The shared proton in BrHBr⁻

In BrHBr⁻, let x be the part of the nuclei's displacement that changes sign when the proton moves from one Br to the other, and y the accompanying part that does not, in mass-weighted units of 0.300 and 1.10 √u Å. In cm⁻¹, on the whole plane,

H = −187 ∂²/∂x² − 14 ∂²/∂y² + V(x) + 718(y − x²)², V = 321.5x² + 97.3x⁴.

The surface was fitted to CCSD(T)/def2-TZVPPD energies near the valley, for |x| ≤ 1.25 (rms error 9 cm⁻¹); the rounded numbers define H. With other modes frozen and an approximate barrier, its splittings can be far from the molecule's. Bound the lowest levels that are even and odd in x, E₀ and E₁, and δ = E₁ − E₀. All claims are about this model, not about experiment.

Bounds, including intermediate ones and derived ones, are rounded outwards (lower ones down, upper ones up). Percentages and values of δ come from the printed numbers.

The valley y = x² has one minimum, at the centre. At each x, the motion in y is an oscillator with ground energy √(14·718) ≥ 100.259. Replacing it by that number lowers H (Brattsev and Epstein's form of the Born–Oppenheimer bound). The remaining −187 d²/dx² + V has certified levels above 277.813 and 883.167, so E₀ and E₁ are at least 378.072 and 983.426.

The same oscillator state, f(x)exp(−a(y − x²)²/2) with a = √(718/14), gives Born and Huang's upper bounds. Its dependence on x adds 2·187·ax² ≤ 2678.4x² to V, and the levels are at most 853.733 and 2369.482. Holding the Gaussian at y = 0.22 instead turns V into 34.7512 + 5.58x² + 815.3x⁴, and gives 460.179 and 1298.859.

For a convergent lower bound, set aside 0.1 of the spring as a fixed oscillator:

718(y − x²)² = 71.8(y − 0.22)² + 646.2S² − (71.8/0.9)(x² − 0.22)², S = y − 0.22 − (x² − 0.22)/0.9.

V plus the negative term is about −3946.361 + 882.269x² + 17.5222(x² − 15)². So H is two oscillators, with quanta 812.37 and 63.410, plus squares. Bazley and Fox's S² ≥ SPS, with P the projector on products of N states in x, of one parity, and L in y, and the like for the other square, leaves a finite matrix. The upper ends are Ritz values in (N + 1) × (L + 1) states. Past 8 × 6, each row is the tightest on E₀ of three sizes tried.

N × L | E₀ | E₁ | δ | time
3 × 2 | [398, 474] | [1024, 1210] | [550, 812] | 20 ms
4 × 3 | [420, 471] | [1087, 1193] | [616, 773] | 20 ms
6 × 4 | [436, 460] | [1141, 1188] | [681, 752] | 20 ms
8 × 6 | [449.4, 455.8] | [1173.2, 1183.0] | [717, 734] | 30 ms
8 × 11 | [453.95, 454.32] | [1181.38, 1181.61] | [727.06, 727.66] | 60 ms
8 × 19 | [454.2067, 454.2099] | [1181.541, 1181.556] | [727.331, 727.350] | 100 ms
11 × 25 | [454.209061, 454.209123] | [1181.55328, 1181.55354] | [727.34415, 727.34448] | 400 ms

This passes the adiabatic lower bound at 3 × 2. Relative to the zero-point energy 454, that bound is off by 17%, Born and Huang's by 88% and the fixed Gaussian's by 1.3%. For this model of BrHBr⁻, the best bounds above give 727.34415 ≤ δ ≤ 727.34448. Differences of one-sided bounds are not bounds: the valley alone gives δ ≈ 605.354 (too low), Born and Huang's state gives δ ≈ 1515.749 (too high) and the fixed Gaussian gives δ ≈ 838.68 (too high).

Gaps and ratios use the printed bounds unless stated. Intermediate decimals and uncertified values are each rounded from full precision.